The hyperfine ground state of a colour centre with 10 nuclei

A spin 1, S₁, has H = Σ A S₁·I (model values, MHz) with 1 × ¹⁴N (I = 1, A = 60), 3 × ¹³C (I = 1/2, A = 50), 2 × ¹³C (I = 1/2, A = 8), 3 × ¹³C (I = 1/2, A = 1) and 1 × ¹³C (I = 1/2, A = −15). Bound the lowest energy E₀.

Bounds are rounded outwards (lower ones down, upper ones up), term by term in the sums for δ. Errors come from the printed bounds.

E₀ is at least the sum of the minima of H's parts, and for spins a ≤ b a dot product lies between −a(b+1) and ab. Nucleus by nucleus, E₀ ≥ −60×1×(1 + 1) − 3×50×(1/2)×(1 + 1) − 2×8×(1/2)×(1 + 1) − 3×1×(1/2)×(1 + 1) − 15×1×(1/2) = −296.5.

Call the groups' total spins S₂ to S₆. A star of bonds has no sign problem, so by Perron–Frobenius the ground state has each at its largest size, K = 1 for S₂, 3×1/2 = 3/2 for S₃, 2×1/2 = 1 for S₄, 3×1/2 = 3/2 for S₅ and 1/2 for S₆. Lieb–Mattis gives its total spin, S = |1 + 3/2 + 1 + 3/2 − 1/2 − 1| = 7/2. The collinear state gives E₀ ≤ −1×(60×1 + 50×3/2 + 8×1 + 1×3/2 + 15×1/2) = −152, and group by group E₀ ≥ −60×1×(1 + 1) − 50×1×(3/2 + 1) − 8×1×(1 + 1) − 1×1×(3/2 + 1) − 15×1×(1/2) = −271.

Slice the couplings into nested layers, each with one coupling to a sum of spins S(…):
  10 S₁·S₂ ≥ −10×1×(1 + 1) = −20
  42 S₁·S(2,3) ≥ −42×1×(5/2 + 1) = −147
  7 S₁·S(2,3,4) ≥ −7×1×(7/2 + 1) = −31.5
  S₁·S(2,3,4,5) ≥ −1×1×(5 + 1) = −6
  −15 S₁·S₆ ≥ −15×1×(1/2) = −7.5
So E₀ ≥ −212.

The negative couplings give at least −7.5, and the positive ones can be treated better. Split S₁ into 2 spins 1/2, and minimize each alone. For spin 1/2 and A > 0 the ground state has every group up and the central spin down, mixed with single flip-flops. Its energy is −ΣAK/2 − δ, where the secular equation reads δ = Σ A²K/(2ΣAK + 2δ − A). Here 2ΣAK = 289 and A²K = 60²×1 = 3600, 50²×3/2 = 3750, 8²×1 = 64, 1²×3/2 = 1.5. The right side falls with δ, so upper and lower bounds alternate, starting from half the largest A:
  δ ≤ 30 gives δ ≥ 3600/289 + 3750/299 + 64/341 + 1.5/348 ≥ 12.45 + 12.54 + 0.18 + 0.004 = 25.174
  δ ≥ 25.174 gives δ ≤ 3600/279.348 + 3750/289.348 + 64/331.348 + 1.5/338.348 ≤ 12.89 + 12.97 + 0.2 + 0.005 = 26.065
  δ ≤ 26.065 gives δ ≥ 3600/281.13 + 3750/291.13 + 64/333.13 + 1.5/340.13 ≥ 12.805 + 12.88 + 0.192 + 0.004 = 25.881
  δ ≥ 25.881 gives δ ≤ 3600/280.762 + 3750/290.762 + 64/332.762 + 1.5/339.762 ≤ 12.823 + 12.898 + 0.193 + 0.005 = 25.919
So E₀ ≥ −7.5 − 2×(289/4 + 25.919) = −203.838.

From above, couple spins of sizes a and b to c (a ⊗ b → c), step by step. In a coupled state Sᵢ acts as gᵢS(X) (projection theorem), with g = 1 at first. Joining X to Y adds the energy G times the product S(X)·S(Y), where G = Σ A gᵢgⱼ over the bonds between them:
  Align S(1,6) to 3/2: g = 1/3 for spin 1/2 and 2/3 for spin 1, inner bonds −15×0.5 = −7.5.
  Align S(2,3) to 5/2: g = 2/5 for spin 1 and 3/5 for spin 3/2.
  Align S(4,5) to 5/2: g = 2/5 for spin 1 and 3/5 for spin 3/2.
  S(1,6) with S(2,3), 3/2 ⊗ 5/2 → 1: product (2 − 3.75 − 8.75)/2 = −5.25, G = 60×(2/5)×(2/3) + 50×(3/5)×(2/3) = 36, energy −189; g scales by (3.75 − 5.25)/2 = −3/4 and 7/4.
  S(1,2,3,6) with S(4,5), 1 ⊗ 5/2 → 7/2: product (15.75 − 2 − 8.75)/2 = 2.5, G = 8×(−1/2)×(2/5) + 1×(−1/2)×(3/5) = −1.9, energy −4.75.
So E₀ ≤ −7.5 − 189 − 4.75 = −201.25, with S = 7/2.

Diagonalizing 47 states certifies −202.83 ≤ E₀ ≤ −202.82 MHz. Measured from the upper end, and relative to the 50.82 that it gains below the collinear state, the errors are 184% for nuclei, 134% for groups, 18% for layers, 2.0% for δ and 3.1% for the coupled state. At total Sᶻ = 7/2, ⟨Sᶻ⟩ ≈ −0.591 for S₁, 0.751 for S₂, 1.192 for S₃, 0.979 for S₄, 1.499 for S₅ and −0.330 for S₆.